A one-dimensional mixture of one Bose gas and three Fermi gases with contact repulsion

Spinless particles fill an infinite line, with ħ = 1, total density 1 and pair potentials λc δ(x − x′). We bound the ground-state energy per particle, E, at λ = 0.05, 0.2, 0.5 and 2.

Species | Density | Mass | c with A | c with B | c with C | c with D
A (boson) | 0.2 | 1 | 2 | 2 | 2 | 2
B (fermion) | 0.4 | 5 | 2 | – | 2 | 1
C (fermion) | 0.1 | 2 | 2 | 2 | – | 1
D (fermion) | 0.3 | 4 | 2 | 1 | 1 | –

Bounds on E and e(γ) are rounded outwards (lower ones down, upper ones up). Gaps come from the printed numbers.

A Lieb–Liniger gas of density n, inverse mass μ and coupling g has the energy density μn³e(γ)/2, with γ = g/(μn). Here e rises from γ at weak coupling to π²/3, and is enclosed from its integral equation, at the unrounded γ. The lowest state of any symmetry is bosonic, so this is a lower bound for any set of species that share μ and g. Split H into such pieces, where the μ's of those that hold a species add to at most its 1/mass, and the g's of those that hold a pair to at most its λc. The pieces' energies add to a lower bound. Like fermions never meet, so their coupling counts as ∞.

λ | Piece | n | μ | g | γ | e(γ) ≥ | Energy
0.05 | ABCD | 1 | 0.028 | 0.05 | 1.79 | 0.9733 | 0.01363
0.05 | ABC | 0.7 | 0.022 | 0.05 | 3.25 | 1.414 | 0.00534
0.05 | B | 0.4 | 0.15 | ∞ | ∞ | 3.289 | 0.01579
0.05 | C | 0.1 | 0.45 | ∞ | ∞ | 3.289 | 0.00074
0.05 | D | 0.3 | 0.222 | ∞ | ∞ | 3.289 | 0.00986
So E ≥ 0.0453. Unused coupling: AD 0.05.
0.2 | ABCD | 1 | 0.11 | 0.2 | 1.82 | 0.9853 | 0.0542
0.2 | ABC | 0.7 | 0.087 | 0.2 | 3.28 | 1.423 | 0.0212
0.2 | B | 0.4 | 0.003 | ∞ | ∞ | 3.289 | 0.0003
0.2 | C | 0.1 | 0.303 | ∞ | ∞ | 3.289 | 0.0005
0.2 | D | 0.3 | 0.14 | ∞ | ∞ | 3.289 | 0.0062
So E ≥ 0.082. Unused coupling: AD 0.2.
0.5 | ABCD | 1 | 0.16 | 0.5 | 3.13 | 1.384 | 0.1107
0.5 | ABC | 0.7 | 0.0365 | 0.21 | 8.22 | 2.166 | 0.0136
0.5 | AC | 0.3 | 0.3 | 0.086 | 0.956 | 0.6171 | 0.0025
0.5 | AD | 0.5 | 0.0865 | 0.2 | 4.62 | 1.704 | 0.0092
0.5 | A | 0.2 | 0.417 | 0.004 | 0.0480 | 0.04365 | 0.0001
0.5 | B | 0.4 | 0.0035 | ∞ | ∞ | 3.289 | 0.0004
0.5 | C | 0.1 | 0.0035 | ∞ | ∞ | 3.289 | 6×10⁻⁶
0.5 | D | 0.3 | 0.0035 | ∞ | ∞ | 3.289 | 0.0002
So E ≥ 0.136. Unused coupling: AB 0.29, AC 0.204, AD 0.3, BC 0.29.
2 | ABCD | 1 | 0.2 | 2 | 10.0 | 2.310 | 0.2310
2 | AC | 0.3 | 0.3 | 0.97 | 10.8 | 2.362 | 0.0096
2 | AD | 0.5 | 0.05 | 0.52 | 20.8 | 2.742 | 0.0086
2 | A | 0.2 | 0.45 | 0.51 | 5.67 | 1.871 | 0.0034
So E ≥ 0.252. Unused coupling: AB 2, AC 1.03, AD 1.48, BC 2.

From above, a group of species shares one Lieb–Liniger wavefunction, with μ averaged over its particles and g over its pairs. Groups that overlap are independent, and add the mean field λc n n′ for each two of their species. Separate domains divide the line; n is then the density inside one, and its energy is weighted by its share.

λ | Group | Domain (share) | n | μ | g | γ | e(γ) ≤ | Energy
0.05 | A | 1 (1) | 0.2 | 1 | 0.1 | 0.500 | 0.3660 | 0.00146
0.05 | B | 1 (1) | 0.4 | 0.2 | ∞ | ∞ | 3.290 | 0.02106
0.05 | C | 1 (1) | 0.1 | 0.5 | ∞ | ∞ | 3.290 | 0.00082
0.05 | D | 1 (1) | 0.3 | 0.25 | ∞ | ∞ | 3.290 | 0.01110
Mean field adds 0.02750, so E ≤ 0.0620.
0.2 | A | 1 (0.19) | 20/19 | 1 | 0.4 | 0.380 | 0.2899 | 0.0321
0.2 | B | 2 (0.81) | 40/81 | 0.2 | ∞ | ∞ | 3.290 | 0.0321
0.2 | C | 2 (0.81) | 10/81 | 0.5 | ∞ | ∞ | 3.290 | 0.0013
0.2 | D | 2 (0.81) | 10/27 | 0.25 | ∞ | ∞ | 3.290 | 0.0169
Mean field adds 0.0568, so E ≤ 0.140.
0.5 | A | 1 (0.22) | 10/11 | 1 | 1 | 1.10 | 0.6872 | 0.0568
0.5 | B | 2 (0.78) | 20/39 | 0.2 | ∞ | ∞ | 3.290 | 0.0346
0.5 | C | 2 (0.78) | 5/39 | 0.5 | ∞ | ∞ | 3.290 | 0.0014
0.5 | D | 2 (0.78) | 5/13 | 0.25 | ∞ | ∞ | 3.290 | 0.0183
Mean field adds 0.1474, so E ≤ 0.259.
2 | A | 1 (0.23) | 20/23 | 1 | 4 | 4.60 | 1.700 | 0.1285
2 | B | 2 (0.36) | 10/9 | 0.2 | ∞ | ∞ | 3.290 | 0.1625
2 | C | 3 (0.12) | 5/6 | 0.5 | ∞ | ∞ | 3.290 | 0.0571
2 | D | 4 (0.29) | 30/29 | 0.25 | ∞ | ∞ | 3.290 | 0.1320
So E ≤ 0.481.

Method | λ = 0.05 | λ = 0.2 | λ = 0.5 | λ = 2
E ≥, pieces of one species (0.03 s per λ) | 0.0344 | 0.037 | 0.040 | 0.043
E ≥, pieces of up to two species (0.08 s) | 0.0391 | 0.057 | 0.081 | 0.120
E ≥, pieces of up to three species (0.1 s) | 0.0432 | 0.073 | 0.119 | 0.203
E ≥, pieces of up to four species (0.2 s) | 0.0453 | 0.082 | 0.136 | 0.252
E ≤, all independent | 0.0620 | 0.148 | 0.316 | 1.144
E ≤, one group | 0.6662 | 0.667 | 0.667 | 0.667
E ≤, all apart | 0.2669 | 0.323 | 0.380 | 0.481
E ≤, best grouping | 0.0620 | 0.140 | 0.259 | 0.481
best gap/upper bound | 27% | 41% | 47% | 48%